Glauber dynamics of the three-state Potts model on the Lieb lattice

Every site of the Lieb lattice (each corner site has 4 neighbours; each edge site has 2 neighbours) has a colour a, b or c. A configuration's weight has a factor 2 per bond with equal colours and 2 per a. At rate 1 each site is redrawn given the rest. Bound the generator's least nonzero decay rate Δ, for all large periodic systems whose sides are multiples of 6 cells.

All bounds and ranges are rounded outwards (lower limits down, upper ones up). The percentage width comes from the printed bounds.

Dobrushin's bound. A one-site difference between two coupled copies heals at rate 1. It spreads to a neighbour no faster than its influence, the total variation by which it changes that neighbour's law. So Δ ≥ 1 − Σ influence. Throughout, outside neighbours are treated as independent, even if shared or adjacent, which only adds cases. A site's law, as one neighbour (the partner) changes, with one row for each value of its odds, up to symmetry:
other neighbours | odds a:b:c without the partner | odds if the partner is a, b, c | influence
corner site:
aaa | 16:1:1 | 32:1:1, 16:2:1, 16:1:2 | 32/323
abb | 4:4:1 | 8:4:1, 4:8:1, 2:2:1 | 4/13
abc | 2:1:1 | 4:1:1, 2:2:1, 2:1:2 | 4/15
aab | 8:2:1 | 16:2:1, 8:4:1, 4:1:1 | 56/247
edge site:
a | 4:1:1 | 8:1:1, 4:2:1, 4:1:2 | 8/35
b | 2:2:1 | 4:2:1, 2:4:1, 1:1:1 | 2/7
Here weighting corner and edge sites 11:8 multiplies each term by the neighbour's weight over the site's, and 1 − max((32/11)·2/7, (11/4)·4/13) gives Δ ≥ 2/13.

Pairs. Minus the generator is a sum H of projectors hₓ = 1 − (conditional average over site x), which commute unless adjacent, so H² ≥ H + Σ{h,h′} over bonds. Also {h,h′} ≥ −c(th + h′/t) for any t > 0, with c the two sites' maximal correlation given the rest. The largest distinct values:
their odds without each other | joint weights | c²
8:2:1, 2:2:1 | [[16,8,4], [2,4,1], [1,1,1]] | 0.0617
4:4:1, 4:1:1 | [[32,4,4], [16,8,4], [4,1,2]] | 0.0649
4:4:1, 2:2:1 | [[8,4,2], [4,8,2], [1,1,1]] | 8/91
4:4:1, 2:1:2 | [[16,4,8], [8,8,8], [2,1,4]] | 0.0677
2:1:1, 4:1:1 | [[16,2,2], [4,2,1], [4,1,2]] | 32/525
2:1:1, 2:2:1 | [[8,4,2], [2,4,1], [2,2,2]] | 0.0729
So c ≤ 0.2965. Then weighting corner and edge sites 17:12 multiplies each term by the neighbour's weight over the site's, and 1 − max((48/17)·0.2965, (17/6)·0.2965) gives Δ ≥ 0.159.

The coefficient of h may depend on the other sites, which h leaves alone. An exact check shows {h,h′} + ah + a′h′ ≥ 0 with these a, listed by the site's odds without its partner, for partner a, b, c:
corner site: 16:1:1 → 0.18, 0.01, 0.01; 8:2:1 → 0.24, 0.1, 0.09; 8:1:2 → 0.24, 0.09, 0.1; 4:4:1 → 0.26, 0.18, 0.25; 2:1:1 → 0.27, 0.13, 0.13; 4:1:4 → 0.26, 0.25, 0.18; 2:8:1 → 0.19, 0.18, 0.18; 1:2:1 → 0.22, 0.18, 0.18; 1:1:2 → 0.22, 0.18, 0.18; 2:1:8 → 0.19, 0.18, 0.18
edge site: 4:1:1 → 0.36, 0.23, 0.23; 2:2:1 → 0.48, 0.36, 0.36; 2:1:2 → 0.48, 0.36, 0.36
Over its bonds, a site's a add up, for example, to 2·0.1 + 2·0.26 = 0.72 amid aabb (corner); 0.09 + 0.09 + 2·0.27 = 0.72 amid aabc (corner); 2·0.1 + 2·0.26 = 0.72 amid aacc (corner); 2·0.13 + 0.25 + 0.22 = 0.73 amid abcc (corner); 2·0.36 = 0.72 amid aa (edge); 0.23 + 0.48 = 0.71 amid ab (edge); 0.23 + 0.48 = 0.71 amid ac (edge); 2·0.36 = 0.72 amid bb (edge). The largest possible sum is 0.73, so Δ ≥ 0.27.

Clusters. A semidefinite program shares the products in H² among the bonds and the connected sets of k sites, so that each set's Σb{h,h′} + Σah is ≥ 0 for every boundary. Then Δ ≥ 1 − Σa, summed over the sets that contain a site.
k | shapes | boundary cases | Δ ≥ (each a constant) | Δ ≥ (each a depends on the neighbours) | unknowns in the latter | seconds
2 | 1 | 30 | 0.161 | 0.299 | 39 | 0.06
3 | 2 | 121 | 0.233 | 0.339 | 124 | 1
Without the positive products of non-neighbours, k = 3 gives 0.314.

Upper bound. Δ ≤ ⟨H²⟩/⟨H⟩ for any test function. Take Σεₓuₓ, with u = 1, 0, 0 on a, b, c and ε of one sign, of size 3:2 on corner and edge sites. With dₓ = hₓuₓ, the ratio is 1 + 2Σ_bonds Re(ε*ε′)⟨dd′⟩/Σ_sites |ε|²⟨d²⟩. Each average lies between its extremes over all boundary conditions of a surrounding patch:
patch | ⟨d²⟩ corner | ⟨d²⟩ edge | ⟨dd′⟩ | Δ ≤
6 sites (0.02 s) | 0.131 to 0.186 | 0.181 to 0.224 | −0.0477 to −0.0305 | 0.578
10 sites (0.05 s) | 0.136 to 0.178 | 0.189 to 0.206 | −0.0437 to −0.032 | 0.528
12 sites (0.2 s) | 0.138 to 0.175 | 0.189 to 0.205 | −0.0423 to −0.0327 | 0.512
Per cell, the last is 1 + (−48·0.0327)/(9·0.175 + 8·0.205). So 0.339 ≤ Δ ≤ 0.512, a width of 34% of the upper bound.